Relaxation rate of a facilitated spin chain with a softened constraint

In equilibrium the sites of an infinite chain independently hold 0 or 1, with probabilities 1/5 and 4/5. Site i is redrawn at rate 1 if at least one of the sets {i − 2, i + 2} and {i − 1, i + 2} holds only 1's, and at rate 1/10 otherwise. Bound the generator's gap Δ.

All bounds are rounded outwards (lower ones down, upper ones up). The percentage width comes from the printed bounds, as does the percentage after “at least”, which is rounded down.

Minus the generator is H = Σhᵢ, where hᵢ = g(1 − average over site i), and the rate g depends on the context, which is written with a dot for that site. Comparison with independent sites gives Δ ≥ 1/10.

On 2 free sites (in parentheses) between fixed ones, the nonzero blocks of H are
00(00,01,10,11)00 (and 4 more with this spectrum): [[8,−4,−4,0], [−1,5,0,−4], [−1,0,5,−4], [0,−1,−1,2]]/50, eigenvalues 0, 1/10 (×2), 1/5
00(00,01,10,11)01 (and 2 more with this spectrum): [[8,−4,−4,0], [−1,5,0,−4], [−1,0,41,−40], [0,−1,−10,11]]/50, characteristic polynomial x(10x − 1)(500x² − 600x + 91), eigenvalues 0, 1/10, (30 − √445)/50, (30 + √445)/50
01(00,01,10,11)01 (and 4 more with this spectrum): [[44,−40,−4,0], [−10,14,0,−4], [−1,0,41,−40], [0,−1,−10,11]]/50, eigenvalues 0, 1/10, 1, 11/10
01(00,01,10,11)11 (and 1 more with this spectrum): [[8,−4,−4,0], [−1,5,0,−4], [−1,0,5,−4], [0,−1,−1,2]]/5, eigenvalues 0, 1 (×2), 2
10(00,01,10,11)11: [[44,−4,−40,0], [−1,41,0,−40], [−10,0,50,−40], [0,−10,−10,20]]/50, characteristic polynomial x(x − 1)(50x² − 105x + 46), eigenvalues 0, (21 − √73)/20, 1, (21 + √73)/20

On 3 free sites, the slowest blocks of H are
00(000,001,010,011,100,101,110,111)00: [[12,−4,−4,0,−4,0,0,0], [−1,9,0,−4,0,−4,0,0], [−1,0,9,−4,0,0,−4,0], [0,−1,−1,6,0,0,0,−4], [−1,0,0,0,9,−4,−4,0], [0,−1,0,0,−1,6,0,−4], [0,0,−1,0,−1,0,6,−4], [0,0,0,−1,0,−1,−1,3]]/50, eigenvalues 0, 1/10 (×3), 1/5 (×3), 3/10
00(000,001,010,011,100,101,110,111)01: [[12,−4,−4,0,−4,0,0,0], [−1,9,0,−4,0,−4,0,0], [−1,0,45,−40,0,0,−4,0], [0,−1,−10,15,0,0,0,−4], [−1,0,0,0,45,−40,−4,0], [0,−1,0,0,−10,15,0,−4], [0,0,−1,0,−1,0,42,−40], [0,0,0,−1,0,−1,−10,12]]/50, characteristic polynomial x(10x − 1)²(5x − 1)(10x − 11)(12500x³ − 30000x² + 21175x − 3666), eigenvalues 0, 1/10 (×2), 1/5, 0.256, 1.01, …

A short certificate, checked exactly, is M = 0.6{h₁,h₂} + 0.4{h₂,h₃} + {h₁,h₃} + ΣᵢΣ_P aᵢ(P) g(P) Pᵢ ≥ 0, where h = Σg(P) P, with one projector P for each context:
context | g | a₁, a₂, a₃ | g − Σa
00·00, 00·10 | 1/10 | −0.05, 0, −0.04 | 0.19
00·01, 00·11 | 1/10 | 0.03, −0.05, −0.07 | 0.19
01·00, 11·00 | 1/10 | −0.1, 0, 0.01 | 0.19
01·01 | 1 | 0.3, 0.2, 0.31 | 0.19
01·10 | 1/10 | −0.1, 0.01, 0 | 0.19
01·11 | 1 | 0.4, 0.12, 0.29 | 0.19
10·00 | 1/10 | −0.08, 0, −0.01 | 0.19
10·01 | 1 | 0.55, 0.15, 0.11 | 0.19
10·10 | 1/10 | −0.13, 0, 0.04 | 0.19
10·11 | 1 | 0.7, 0.3, −0.19 | 0.19
11·01 | 1 | 0.4, 0.2, 0.21 | 0.19
11·10 | 1/10 | −0.11, 0.02, 0 | 0.19
11·11 | 1 | 0.5, −0.05, 0.36 | 0.19
The anticommutators have total weight 1 at each distance up to 2, as in H², and farther terms commute and have products ≥ 0. So the translates of M add up to at most H² − 0.19H, and Δ ≥ 0.19.

Upper bounds. A test function Σₓe^(ikx)uₓ gives Δ ≤ f/S, its Dirichlet form over its variance, per site. Below, [w] is 1 where the string w occurs and 0 elsewhere. For u = [0000] at k = 0, f sums probability × rate × |change|² over one direction of each move that contributes: 000(1→0)000 4/78125 × 1/50 × 16; 000(1→0)001 16/78125 × 1/50 × 9; 000(1→0)01 16/15625 × 1/50 × 4; 000(1→0)1 16/3125 × 1/50 × 1; 100(1→0)000 16/78125 × 1/50 × 9; 100(1→0)001 64/78125 × 1/50 × 4; 100(1→0)01 64/15625 × 1/50 × 1; 10(1→0)000 16/15625 × 1/50 × 4; 10(1→0)001 64/15625 × 1/50 × 1; 1(1→0)000 16/3125 × 1/50 × 1. S is the Fourier sum of the covariances at all distances, and both come from unrounded values. The best few distinct bounds from each length of string, with k the best multiple of π/2 or π/3 for each u:
u | mean | covariance at distance 0, 1, … | k | S | f | Δ ≤
[0] | 1/5 | 4/25 | 0 | 4/25 | 0.1266 | 0.792
[01] | 4/25 | 84/625, −16/625 | π | 116/625 | 0.1575 | 0.849
[11] | 16/25 | 144/625, 64/625 | 0 | 272/625 | 0.374 | 0.860
[000] | 1/125 | 124/15625, 24/15625, 4/15625 | 0 | 36/3125 | 482/78125 | 241/450
[010] | 4/125 | 484/15625, −16/15625, 64/15625 | π | 644/15625 | 0.0287 | 0.697
[0000] | 1/625 | 0.00160, 0.000317, 24/390625, 4/390625 | 0 | 928/390625 | 1344/1953125 | 42/145
[00001] | 4/3125 | 0.00128, −1.64×10⁻⁶, −1.64×10⁻⁶, −1.64×10⁻⁶, … | 0 | 0.001265 | 0.0003841 | 0.304
[110000] | 16/15625 | 0.00102, −1.05×10⁻⁶, −1.05×10⁻⁶, −1.05×10⁻⁶, … | 0 | 0.001012 | 0.0003357 | 0.332
Optimizing u on 2, 3, 7, 9 sites (2, 4, 64, 256 parameters, 0.8 s) gives Δ ≤ 0.787, 0.385, 0.26713, 0.26707 at k = 0.

Lower bounds. Let εₘ be the least nonzero level of m consecutive terms with the worst fixed boundary. Terms more than 2 apart commute, so their products are ≥ 0, and ‖h‖ ≤ 1. Squaring the block and adding its translates, as Knabe did, then gives Δ ≥ (mεₘ − 2²)/(m − 2), which no length below makes positive. More flexibly, a semidefinite program makes Σᵢⱼhᵢhⱼ/(m − |i − j|) − γΣhᵢ/m + Y⊗1 − 1⊗Y ≥ 0 on the block, where Y acts on the excited states of m − 1 terms, within each class of strings that they connect. Over all translates Y cancels and only distant products are missing, so H² ≥ γH and Δ ≥ γ.
m | largest matrix | εₘ ≥ | that boundary | unknowns in Y | γ | seconds
3 | 8 | 1/10 | 00…00 | 96 | 0.212 | 0.1
4 | 16 | 1/10 | 00…00 | 448 | 0.226 | 0.2
5 | 32 | 1/10 | 00…00 | 1920 | 0.2660 | 3
6 | 64 | 1/10 | 00…00 | 7936 | 0.26650 | 100
7 | 128 | 0.099999 | 00…00 | – | not run | 0.1
8 | 256 | 0.099999 | 00…00 | – | not run | 0.7

What mattered at m = 5. Each version of that inequality is limited by a worst block state (uncertified), whose products at distance 0, 1, … add up to about the best γ, in units of its energy. With Y = 0 it has 20, ≈0, ≈0, 40, 40% of its energy on successive terms (averaged over degenerate states), whereas Y forces equal shares.
version | % of its energy in the leading contexts | products by distance | γ
Y = 0 | 11·10: 33, 11·00: 18, 00·11: 13, 01·10: 8, the rest: 28 | 0.1000, ≈0, ≈0, ≈0, ≈0 | 0.0999
no products beyond distance 2 | 01·10: 38, 01·00: 14, 00·10: 10, 00·00: 9, the rest: 29 | 0.166, 0.005, 0.051 | 0.221
full | 00·01: 21, 10·00: 20, 00·00: 15, 00·11: 11, the rest: 33 | 0.196, 0.049, −0.003, 0.020, 0.005 | 0.2660

So 0.26650 ≤ Δ ≤ 0.26707, a width of 0.21% of the upper bound. The level ε₈ ≤ 0.100001, with 20, ≈0, ≈0, ≈0, ≈0, ≈0, 40, 40% of its energy on successive terms (averaged over its degenerate states), lies at least 62% below Δ: the ends put it inside the bulk gap.